Is there a gap in a four-state chain with the moves 01 ↔ 10 and 22 ↔ 30?

Each site of an infinite chain has the states |0⟩, |1⟩, |2⟩, |3⟩, and H = Σhᵢ, where hᵢ acts on 2 consecutive sites as P₁ + P₂, with orthogonal projectors on
P₁: 2|01⟩ − |10⟩
P₂: 2|22⟩ − |30⟩
Bound Δ, the infimum of the positive spectrum over all finite defects and domain walls between zero-energy states.

All bounds are rounded outwards (lower ones down, upper ones up). The percentage width comes from the printed bounds, as does the percentage after “at least”, which is rounded down.

The moves conserve the counts N(1) and N(2) + 2N(3). Up to period 3, the repeating patterns on which no term acts are 0, 1, 3, 02, 12, 13, 23, 002, 032, 112, 113, 123, 132, 133 and 233.

Upper bounds. H maps a finite defect in such patterns only to other shapes and positions of it, and any positive level among these is at least Δ (z is the Bloch phase per step, tried at ±1). A search of hundreds of defects for low levels gave these examples:
- …000 1 000… only hops, in steps of 1. On it 5H = 5 − 2z − 2z⁻¹. At z = 1 this is 1/5.
- …333 021 333…, …333 2221 333…, …333 2301 333… and …333 2310 333… form a closed class, which stays in place. On it 5H = [[1,−2,0,0], [−2,8,−2,0], [0,−2,5,−2], [0,0,−2,1]]. Here there is 1 zero mode, and the next level is (5 − 2√5)/5 ≤ 0.1056.
- …333 0211 333…, …333 22211 333…, …333 23011 333…, …333 23101 333… and …333 23110 333… form a closed class, which stays in place. On it 5H = [[1,−2,0,0,0], [−2,8,−2,0,0], [0,−2,5,−2,0], [0,0,−2,5,−2], [0,0,0,−2,1]]. Here there is 1 zero mode, and the next level is at most 0.08471, a root of 625x⁴ − 2500x³ + 3150x² − 1300x + 89.
- …333 02 111… reaches more than 1000 shapes. Keeping 3, 10, 40, 200, 1000 of them, always adding the narrowest neighbour (widths up to 3, 10, 40, 200, 1000), and minimizing ⟨H²⟩/⟨H⟩, which ignores zero modes, gives Δ ≤ 0.106, 0.0763, 0.0763, 0.0763, 0.0763.

On 3 sites, h₁+h₂ splits the strings on which it acts into connected classes:
001 010 100 (and 2 more with this spectrum): [[4,−2,0], [−2,5,−2], [0,−2,1]]/5, eigenvalues 0, 3/5, 7/5
012 102 (and 7 more with this spectrum): [[4,−2], [−2,1]]/5, eigenvalues 0, 1
222 230 302: [[8,−2,−2], [−2,1,0], [−2,0,1]]/5, eigenvalues 0, 1/5, 9/5

Lower bounds. Let εₘ be the least nonzero level of m consecutive terms with open ends. Terms more than 1 apart commute, so their products are ≥ 0, and ‖h‖ ≤ 1. Squaring the block and adding its translates, as Knabe did, then gives Δ ≥ (mεₘ − 1)/(m − 1), which no length below makes positive. More flexibly, a semidefinite program makes Σᵢⱼhᵢhⱼ/(m − |i − j|) − γΣhᵢ/m + Y⊗1 − 1⊗Y ≥ 0 on the block, where Y acts on the excited states of m − 1 terms, within each class of strings that they connect. Over all translates Y cancels and only distant products are missing, so H² ≥ γH and Δ ≥ γ.
m | largest matrix | εₘ ≥ | in the class of | unknowns in Y | γ | seconds
2 | 3 | 1/5 | 222 | 2 | fails (≈ −0.60) | 0.01
3 | 6 | 0.1055 | 2221 | 20 | fails (≈ −0.038) | 0.04
4 | 10 | 0.0847 | 22211 | 145 | 0.0475 | 0.9
5 | 20 | 0.0788 | 222111 | 927 | 0.0596 | 4

What mattered at m = 5. Each version of that inequality is limited by a worst block state (uncertified), whose products at distance 0, 1, … add up to about the best γ, in units of its energy. With Y = 0 it has 34, 46, 15, 4, 1% of its energy on successive terms, whereas Y forces equal shares.
version | % of its energy in the leading parts of h | products by distance | γ
Y = 0 | P₂: 80, P₁: 20 | 1.000, −1.151, ≈0, ≈0, ≈0 | none
no products beyond distance 1 | P₂: 100 | 1.000, −1.190 | none
full | P₂: 100 | 1.0000, −1.0714, 0.1311, ≈0, ≈0 | 0.0596

So 0.0596 ≤ Δ ≤ 0.0763, a width of 22% of the upper bound. The level ε₅ exceeds Δ by at least 3.2%.